Whole electrons as constraints: H₂S⁺ as the S–H1 bond stretches, (7e, 6o)

The model geometry is C2v, with these bond lengths in Å: each S–H 1.37. Angle: H1–S–H2 93°. From there S–H1 is set to r = 1.37, 2.7, 3.4 and 4.4 Å, the pieces moving rigidly. At each point H is the Coulomb Hamiltonian of 7 electrons in the 6 active orbitals of a ²A″ CASSCF/cc-pVDZ solution, with 5 inner orbitals (4 a′, 1 a″) kept full. This finite model is defined by its integrals in double precision, and its lower bounds say nothing about the continuum.

The active orbitals are rotated to diagonalize their Löwdin population on one side of the bond, A (S and H2), assigned to A if that exceeds ½, and made natural within each side. At 4.4 Å, A has orbitals 1, 2, 3, 4 and 5 of these (Cs labels):
1 (a′): S 3s
2 (a′): σ(S–H2); S 3p 62%, H2 1s 35%
3 (a′): S 3p
4 (a″): S 3pπ
5 (a′): σ*(S–H2); H2 1s 48%, S 3p 33%, non-valence 13%
6 (a′): H1 1s

E(r) is H's lowest doublet eigenvalue, in millihartree (mEh) from −398.391 hartree, and the stretching energy is E(4.4 Å) − E(1.37 Å). Do the density-matrix lower bounds share out fractions of an electron, and what does it buy to forbid that?

Energy bounds are rounded outwards (lower ones down, upper ones up). The gaps and percentages that follow come from the printed numbers.

⟨H⟩ is linear in the one- and two-electron density matrices (the moments), so its minimum under conditions that every state obeys is a lower bound, here certified in interval arithmetic. The minimizing moments are called the optimum. With annihilators a, occupations n = a†a and their total N, ⟨B†B⟩ ≥ 0 for any linear combination B of monomials aa (D), a†a† (Q) or a†a (G). For aaa (T1) or a†aa (T2), the three-electron terms cancel in ⟨B†B + BB†⟩ ≥ 0. With S_z = S = 1/2, the sum rules are ⟨X(N↑ − 4)⟩ = ⟨X(N↓ − 3)⟩ = ⟨XS₊⟩ = 0 for X = 1 or a†a.

A count K, meaning a sum of occupations with integer coefficients, has integer eigenvalues, so ⟨(K − j)(K − j − 1)⟩ ≥ 0 for every whole j. This cut is linear in the moments. It says that if ⟨K⟩ has the fractional part f, then K's variance is at least f(1 − f), where G only asks for 0.

Full CI gives a numerically exact trial state Ψ, and a stretching energy of 122.871 mEh. Each lower bound below is followed by its gap to the trial energy, as a share of that. N_A counts the active electrons on A, and is listed by its mean and variance (rounded and uncertified).
r | E ≤ | N_A in Ψ | E ≥ by DQG | its N_A | E ≥ by DQG+T1+T2 | its N_A
1.37 Å | −0.251 | 6.042, 0.399 | −3.31 (2.5%) | 6.041, 0.394 | −0.261 (0.0081%) | 6.042, 0.399
2.7 Å | 110.754 | 6.074, 0.088 | 106.90 (3.1%) | 6.073, 0.088 | 110.714 (0.033%) | 6.075, 0.088
3.4 Å | 121.003 | 6.011, 0.013 | 117.52 (2.8%) | 6.011, 0.014 | 120.985 (0.015%) | 6.011, 0.013
4.4 Å | 122.620 | 6.000, 0.001 | 119.32 (2.7%) | 6.001, 0.001 | 122.614 (0.0049%) | 6.000, 0.001
At 4.4 Å neither optimum clearly breaks the cut for N_A, but other counts can still be too sharp.

At 4.4 Å, Ψ has the leading weights |221101⟩ 0.979, |201121⟩ 0.012, |121111⟩ 0.0057, |211111⟩ 0.0015 (digits are occupations), and the mean occupations 1.99, 1.97, 1.00, 1.00, 0.03, 1.00. The DQG optimum has 1.99, 1.97, 1.01, 1.01, 0.03, 1.00. A search over coefficients 0 and ±1 now adds, at first one at a time, cuts that are violated by over 0.001 (n with no arrow counts both spins). Each line describes the optimum under the cuts above it, only the first few are shown, and a sum marked ≈ was taken before rounding. From DQG, each line's cut is the best of up to six tried.

From DQG, where E ≥ 119.32:
K = n₁ + n₂ + n₅ has the mean 3.9899 and the variance 0.0042, below 0.9899×0.0101 = 0.0100 (in Ψ, 4.0000 and 0.0000). Imposing ⟨(K − 3)(K − 4)⟩ ≥ 0 gives E ≥ 119.59, with 8.2% of the gap closed.
K = n₂↓ + n₆↓ − n₂↑ has the mean 0.6684 and the variance 0.2137, below 0.6684×0.3316 = 0.2216 (in Ψ, 0.6658 and 0.2237). Imposing ⟨K(K − 1)⟩ ≥ 0 gives E ≥ 119.67, with 11% of the gap closed so far.
K = n₁↓ + n₆↓ − n₃↑ − n₄↑ has the mean −0.0112 and the variance 0.0089, below 0.9888×0.0112 = 0.0111 (in Ψ, −0.0027 and 0.0043). Imposing ⟨K(K + 1)⟩ ≥ 0 gives E ≥ 119.69, with 11% of the gap closed so far.

At 2.7 Å, the orbitals are 1 [S 3s, a′], 2 [σ(S–H2), a′], 3 [S 3p, a′], 4 [S 3pπ, a″], 5 [σ*(S–H2), a′] and 6 [H1 1s, a′], with the first 5 on A. Ψ has the leading weights |221101⟩ 0.889, |222100⟩ 0.082, |201121⟩ 0.011, |220102⟩ 0.0082, and the mean occupations 1.99, 1.97, 1.08, 1.00, 0.03, 0.93. The DQG optimum has 1.99, 1.97, 1.08, 1.01, 0.03, 0.93.

From DQG, where E ≥ 106.90:
K = n₁ + n₂ + n₅ has the mean 3.9893 and the variance 0.0068, below 0.9893×0.0107 = 0.0106 (in Ψ, 3.9989 and 0.0017). Imposing ⟨(K − 3)(K − 4)⟩ ≥ 0 gives E ≥ 107.01, with 2.9% of the gap closed.
K = n₁↑ + n₂↓ + n₄↑ + n₅↓ has the mean 2.9129 and the variance 0.0774, below 0.9129×0.0871 = 0.0795 (in Ψ, 2.9128 and 0.0832). Imposing ⟨(K − 2)(K − 3)⟩ ≥ 0 gives E ≥ 107.02, with 3.1% of the gap closed so far.
K = n₂↑ + n₆↑ − n₂↓ has the mean 0.3234 and the variance 0.2158, below 0.3234×0.6766 = 0.2188 (in Ψ, 0.3241 and 0.2205). Imposing ⟨K(K − 1)⟩ ≥ 0 gives E ≥ 107.04, with 3.6% of the gap closed so far.

The lower bounds after up to 13 such cuts each (at most 12 a round), with the share of each gap that the cut for N_A alone closes, and that all of them close (– if the search found none violated by over 0.001 at the start, or there was no gap):
r | DQG and cuts | N_A alone | all cuts | DQG+T1+T2 and cuts | N_A alone | all cuts
1.37 Å | −3.31 (2.5%) | – | – | −0.261 (0.0081%) | – | –
2.7 Å | 107.05 (3.0%) | – | 3.9% | 110.714 (0.033%) | – | –
3.4 Å | 117.82 (2.6%) | – | 8.6% | 120.985 (0.015%) | – | –
4.4 Å | 119.70 (2.4%) | – | 12% | 122.614 (0.0049%) | – | –

At 4.4 Å, DQG with cuts (23 s, the whole search included) is still looser than DQG+T1+T2 without (5.2 s). In this orbital space the stretching energy is at least 119.32 − (−0.251) = 119.571 mEh by DQG, and at least 122.614 − (−0.251) = 122.865 by DQG+T1+T2.